Glauber dynamics of a lattice gas on the triangular lattice

Every site of the triangular lattice (each site has 6 neighbours) has a particle (●) or none (○). A configuration's weight has a factor 1/3 per bond with both ends occupied and 1/5 per particle. At rate 1 each site is redrawn given the rest. Bound the generator's least nonzero decay rate Δ, for all large periodic systems whose sides are multiples of 6 cells.

All bounds and ranges are rounded outwards (lower limits down, upper ones up). The percentage width comes from the printed bounds.

Dobrushin's bound. A one-site difference between two coupled copies heals at rate 1. It spreads to a neighbour no faster than its influence, the total variation by which it changes that neighbour's law. So Δ ≥ 1 − Σ influence. Throughout, outside neighbours are treated as independent, even if shared or adjacent, which only adds cases. A site's law, as one neighbour (the partner) changes, with one row for each value of its odds:
other neighbours | odds ●:○ without the partner | P(●) if the partner is ●, ○ | influence (decimals rounded up)
●●●●● | 1:1215 | 1/3646, 1/1216 | 0.00055
●●●●○ | 1:405 | 1/1216, 1/406 | 0.0017
●●●○○ | 1:135 | 1/406, 1/136 | 135/27608
●●○○○ | 1:45 | 1/136, 1/46 | 45/3128
●○○○○ | 1:15 | 1/46, 1/16 | 15/368
○○○○○ | 1:5 | 1/16, 1/6 | 5/48
Here 1 − (6·5/48) gives Δ ≥ 3/8.

Pairs. Minus the generator is a sum H of projectors hₓ = 1 − (conditional average over site x), which commute unless adjacent, so H² ≥ H + Σ{h,h′} over bonds. Also {h,h′} ≥ −c(h + h′), with c the two sites' maximal correlation given the rest. The largest distinct values:
their odds without each other | joint weights | c²
1:5, 1:5 | [[1,15], [15,75]] | 150²/(16·90·16·90) = 25/2304
So the largest c equals the largest influence, and this gains nothing on Dobrushin.

The coefficient of h may depend on the other sites, which h leaves alone. An exact check shows {h,h′} + ah + a′h′ ≥ 0 with these a, listed by the site's odds without its partner, for partner ●, ○:
1:1215 → −0.15, 3.34; 1:405 → −0.57, 0.06; 1:135 → 0.11, 0.01; 1:45 → 0.17, 0.02; 1:15 → 0.24, 0.04; 1:5 → 0.34, 0.09
Over its bonds, a site's a add up to −6·0.15 = −0.9 amid ●●●●●●; 3.34 − 5·0.57 = 0.49 amid ●●●●●○; 2·0.06 + 4·0.11 = 0.56 amid ●●●●○○; 3·0.01 + 3·0.17 = 0.54 amid ●●●○○○; 4·0.02 + 2·0.24 = 0.56 amid ●●○○○○; 5·0.04 + 0.34 = 0.54 amid ●○○○○○; 6·0.09 = 0.54 amid ○○○○○○. The largest possible sum is 0.56, so Δ ≥ 0.44.

Clusters. A semidefinite program shares the products in H² among the bonds and the connected sets of k sites, so that each set's Σb{h,h′} + Σah is ≥ 0 for every boundary. Then Δ ≥ 1 − Σa, summed over the sets that contain a site.
k | shapes | boundary cases | Δ ≥ (each a constant) | Δ ≥ (each a depends on the neighbours) | unknowns in the latter | seconds
2 | 1 | 21 | 0.374 | 0.480 | 12 | 0.03
3 | 2 | 161 | 0.687 | 0.711 | 57 | 0.3
4 | 4 | 1220 | 0.698 | 0.718 | 180 | 20
Without the positive products of non-neighbours, k = 4 gives 0.713.

Upper bound. Δ ≤ ⟨H²⟩/⟨H⟩ for any test function. Take Σεₓuₓ, with u = 1, 0 on ●, ○ and ε having phases in multiples of π/3 whose differences have mean cosine −1/2 (averaging over the pattern's symmetric images gives every such bond that mean). With dₓ = hₓuₓ, the ratio is 1 + 2Σ_bonds Re(ε*ε′)⟨dd′⟩/Σ_sites |ε|²⟨d²⟩. Each average lies between its extremes over all boundary conditions of a surrounding patch:
patch | ⟨d²⟩ | ⟨dd′⟩ | Δ ≤
10 sites (0.02 s) | 0.084 to 0.129 | 0.0063 to 0.0126 | 0.854
14 sites (0.03 s) | 0.084 to 0.115 | 0.0063 to 0.011 | 0.836
20 sites (0.5 s) | 0.0857 to 0.0942 | 0.00642 to 0.00861 | 0.796
Per cell, the last is 1 + (−3·0.00642)/(0.0942). So 0.718 ≤ Δ ≤ 0.796, a width of 9.8% of the upper bound.